Grand potential of free fermions on the square–hexagon–dodecagon lattice at T = 1/2

The infinite square–hexagon–dodecagon lattice has sites A to L in each cell (r₁,r₂). The bonds are A–B, A–C, A–L(0,−1), B–D, B–K(1,−1), C–D, C–E, D–F, E–G, E–H, F–I, F–J, G–J(−1,0), G–K, H–I, H–K, I–L, J–L and their translates, where a bare letter means cell 0. Spinless fermions hop with the one-particle matrix h, whose elements are −1 on every bond, with site energies −1 measured from the chemical potential. With Boltzmann's constant 1, bound W = −1/2 − T ln 2 − Ω, where Ω is the grand potential per site.

Bounds are rounded outwards (lower ones down, upper ones up), and the gaps between them come from the printed numbers.

Over h's eigenvalues ε, Ω = ⟨ε⟩/2 − T⟨ln 2cosh(ε/2T)⟩. So W is the mean of g(x) = (1/2) ln cosh(√x) over the spectrum of x = h². As a sum of T ln(1 + x/ν²) over Matsubara frequencies ν, g has derivatives of alternating sign. The largest absolute row sum of h is 4, so x ≤ 16.

Summing the squares in a row of hᵏ gives the diagonal of h²ᵏ.
h²: 4×1² = 4; h⁴: 4² + 4×2² + 4×1² = 36; h⁶: 10² + 2×9² + 8² + 6² + 4×3² + 3×2² + 4×1² = 414.

For k = 0, 1, …, the moments mₖ = ⟨xᵏ⟩ begin 1, 4, 36, 414, 5248, 69904, 960474, 13486512. The means of (16 − x)xᵏ begin 12, 28, 162, 1376, 14064, 157990.

A Gauss, Radau or Lobatto rule replaces the spectrum by a few weighted nodes with the same moments up to order K, fixing none, one or both ends of x's range as nodes. The others are the roots of a polynomial that is orthogonal under the weight which vanishes at those ends. The rule integrates a Hermite interpolant of g, whose remainder has one sign, so rules with a node at 0 give lower bounds and the others upper bounds.
K = 1: Lobatto gives (3/4) g(0) + (1/4) g(16), so W ≥ 0.413.
   Gauss gives g(4), so W ≤ 0.663.
K = 2: Radau gives (5/9) g(0) + (4/9) g(9), so W ≥ 0.513.
   Radau gives (36/41) g(7/3) + (5/41) g(16) ≈ 0.387 + 0.202, so W ≤ 0.589.
K = 3: Lobatto gives (145/324) g(0) + 0.4738 g(81/14) + (45/572) g(16) ≈ 0 + 0.4075 + 0.1301, so W ≥ 0.537.
   Gauss, from the roots of 2x² − 27x + 36, gives (16/21) g(3/2) + (5/21) g(12) ≈ 0.2341 + 0.3300, so W ≤ 0.565.
K = 4: Radau, from the roots of 90x² − 1522x + 4383, gives 0.3502 g(0) + 0.481375 g(3.68100) + 0.16841 g(13.230) ≈ 0 + 0.30008 + 0.24797, so W ≥ 0.5480.
   Radau, from the roots of 290x² − 2994x + 3071, gives 0.68949 g(1.1549) + 0.25831 g(9.1692) + 0.05220 g(16) ≈ 0.16954 + 0.30187 + 0.08632, so W ≤ 0.5578.
K = 5: Lobatto, from the roots of 3071x² − 42720x + 96248, gives 0.2963 g(0) + 0.48236 g(2.8279) + 0.18410 g(11.083) + 0.03722 g(16) ≈ 0 + 0.24661 + 0.24276 + 0.06155, so W ≥ 0.5509.
   Gauss, from the roots of 1535x³ − 32540x² + 163604x − 118466, gives 0.60535 g(0.86773) + 0.26810 g(6.371) + 0.12655 g(13.96) ≈ 0.11582 + 0.24630 + 0.19259, so W ≤ 0.5548.
K = 6: Radau, from the roots of 59233x³ − 1525378x² + 10874386x − 17706547, gives 0.2598 g(0) + 0.4718 g(2.309) + 0.176046 g(8.90351) + 0.09238 g(14.54) ≈ 0 + 0.20598 + 0.20186 + 0.14413, so W ≥ 0.5519.
   Radau, from the roots of 76053x³ − 1322530x² + 5115066x − 2801743, gives 0.5253 g(0.6543) + 0.29562 g(4.6649) + 0.149564 g(12.0704) + 0.02950 g(16) ≈ 0.07792 + 0.21875 + 0.20805 + 0.04878, so W ≤ 0.5535.

Gaps are relative to the last row's midpoint, W ≈ 0.553, and some odd K are skipped.
K | W ≥ | W ≤ | gap/W
6 | 0.5519 | 0.5535 | 0.29%
7 | 0.55226 | 0.55285 | 0.11%
8 | 0.55244 | 0.55269 | 0.045%
10 | 0.552563 | 0.552605 | 0.0076%
12 | 0.5525744 | 0.5525813 | 0.0012%
14 | 0.5525773 | 0.5525786 | 0.00024%
15 | 0.55257763 | 0.55257817 | 9.8×10⁻⁵%
These rules and 20 exact moments took 0.8 s. The high-temperature series begins 1 − 3/2 + 23/5 − 5576/315 ≈ −13.60, with growing terms. Over a range of T, K = 8 gives:
T | W ≥ | W ≤
2 | 0.230200 | 0.230201
1 | 0.388224 | 0.388226
1/2 | 0.55244 | 0.55269
1/4 | 0.6723 | 0.6770
1/8 | 0.739 | 0.756

Now reverse the hopping's sign on the B–D bonds.
The moments become 1, 4, 104/3, 378, 4552, 173612/3, …, first differing at m₂. With the same K for both models, it takes K = 6 to prove that this lowers Ω, by W ≥ 0.5554 against the old bound, W ≤ 0.5535.